Casimir inequalities for the spin-½ Heisenberg ladder with alternating rungs

Each cell n ∈ ℤ has spins aₙ, bₙ, cₙ and dₙ of length ½ (ħ = 1), and

H = Σₙ [2 (aₙ·cₙ + bₙ·dₙ + cₙ·aₙ₊₁ + dₙ·bₙ₊₁) + aₙ·bₙ + 4 cₙ·dₙ].

Bound the ground-state energy per cell, e, in exact rationals by adding angular momenta.

Bounds and percentage ranges are rounded outwards (lower ends down, upper ends up). The gap and percentages come from the printed bounds.

Averaged over n, let x = ⟨aₙ·cₙ + bₙ·dₙ + cₙ·aₙ₊₁ + dₙ·bₙ₊₁⟩/4, y = ⟨aₙ·bₙ⟩ and z = ⟨cₙ·dₙ⟩, so that e = 8x + y + 4z. A block here is two groups of spins, with one coupling inside each and one between them. The pairs in a group of total length A add up to [A(A + 1) − Σs(s + 1)]/2, and groups of lengths A ≥ B have a scalar product in [−B(A + 1), AB]. A block's lowest level, averaged over its images under the lattice's symmetries, is a linear inequality on the means, and a linear program combines these.

Single bonds give x ≥ −3/4, y ≥ −3/4 and z ≥ −3/4, so e ≥ −6 − 3/4 − 3 = −39/4 = −9.75.

Blocks of three spins:
- c₁·(a₁ + a₂) ≥ −½×(1 + 1), so x ≥ −1/2 (the last optimum had −3/4).
- a₁·(b₁ + c₁) ≥ −½×(1 + 1), so x + y ≥ −1 (was −3/2).
- d₁·(b₁ + c₁) ≥ −½×(1 + 1), so x + z ≥ −1 (was −3/2).
Then e = 3x + (x + y) + 4(x + z) ≥ −3/2 − 1 − 4 = −13/2 = −6.5. An optimal point is x = −1/2, y = −1/2, z = −1/2.

Blocks of four spins:
- a₂·(c₁ + b₂ + c₂) ≥ −½×(3/2 + 1), so 2x + y ≥ −5/4 (was −3/2).
- c₁·(a₁ + d₁ + a₂) ≥ −½×(3/2 + 1), so 2x + z ≥ −5/4 (was −3/2).
Then e = (2x + y) + 2(x + z) + 2(2x + z) ≥ −5/4 − 2 − 5/2 = −23/4 = −5.75. An optimal point is x = −1/4, y = −3/4, z = −3/4. Such blocks of five or six gain nothing in x, y and z alone.

All two-group blocks of up to six among seven consecutive spins (ordered a₁, b₁, c₁, d₁, a₂, …), with 10 unknowns, stay at −23/4.

From above, take products of blocks in which two groups at full length are coupled to their least total spin. The projection theorem gives the moments, and a bond between blocks has their product. Periods of 1 and 2 cells were searched.
- Single spins, repeated every cell: point a₁, d₁ up and b₁, c₁ down. Then x = −1/4, y = −1/4 and z = −1/4, so e ≤ −13/4 = −3.25.
- Pairs, repeated every cell: couple a₁ with b₁ to a singlet, so that ⟨a₁·b₁⟩ = −3/4; likewise c₁ with d₁. Then x = 0, y = −3/4 and z = −3/4, so e ≤ −15/4 = −3.75.
- Up to five spins, repeated every cell: couple a₁ + d₁ (spin 1) with b₁ + c₁ (spin 1) to a singlet, so that, for example, ⟨a₁·b₁⟩ = −1/2. Then x = (−2×1/2 + 2×0)/4 = −1/4, y = −1/2 and z = −1/2, so e ≤ −9/2 = −4.5.

Numerically, weighted clusters of 13 spins certify e ≥ −5.168 (0.8 s for the best cluster tried), and a matrix-product state of bond dimension 32 certifies e ≤ −5.136 (0.5 s). The gap between the rational bounds −23/4 and −9/2 is 1.25, about 24% of |e| ≈ 5.136. By the numerical bounds, the rational lower bound's own error is 46 to 50% of that gap.

The matrix-product state has x = −0.31758, y = −0.48923 and z = −0.52676 (uncertified). Its excess over −23/4 is the sum of each inequality's slack times its multiplier:

inequality | slack | multiplier | product
2x + y ≥ −5/4 | 0.12561 | 1 | 0.1256
x + z ≥ −1 | 0.15566 | 2 | 0.3113
2x + z ≥ −5/4 | 0.08808 | 2 | 0.1762

These products, from the rounded means, add up to 0.6131.

With coupling J on the z bonds, e = 8x + y + Jz. The inequalities above give:

J | optimal x, y, z | e ≥
0 to 3 | −1/2, −1/4, −1/4 | −17/4 − (1/4)J
3 to 8 | −1/4, −3/4, −3/4 | −11/4 − (3/4)J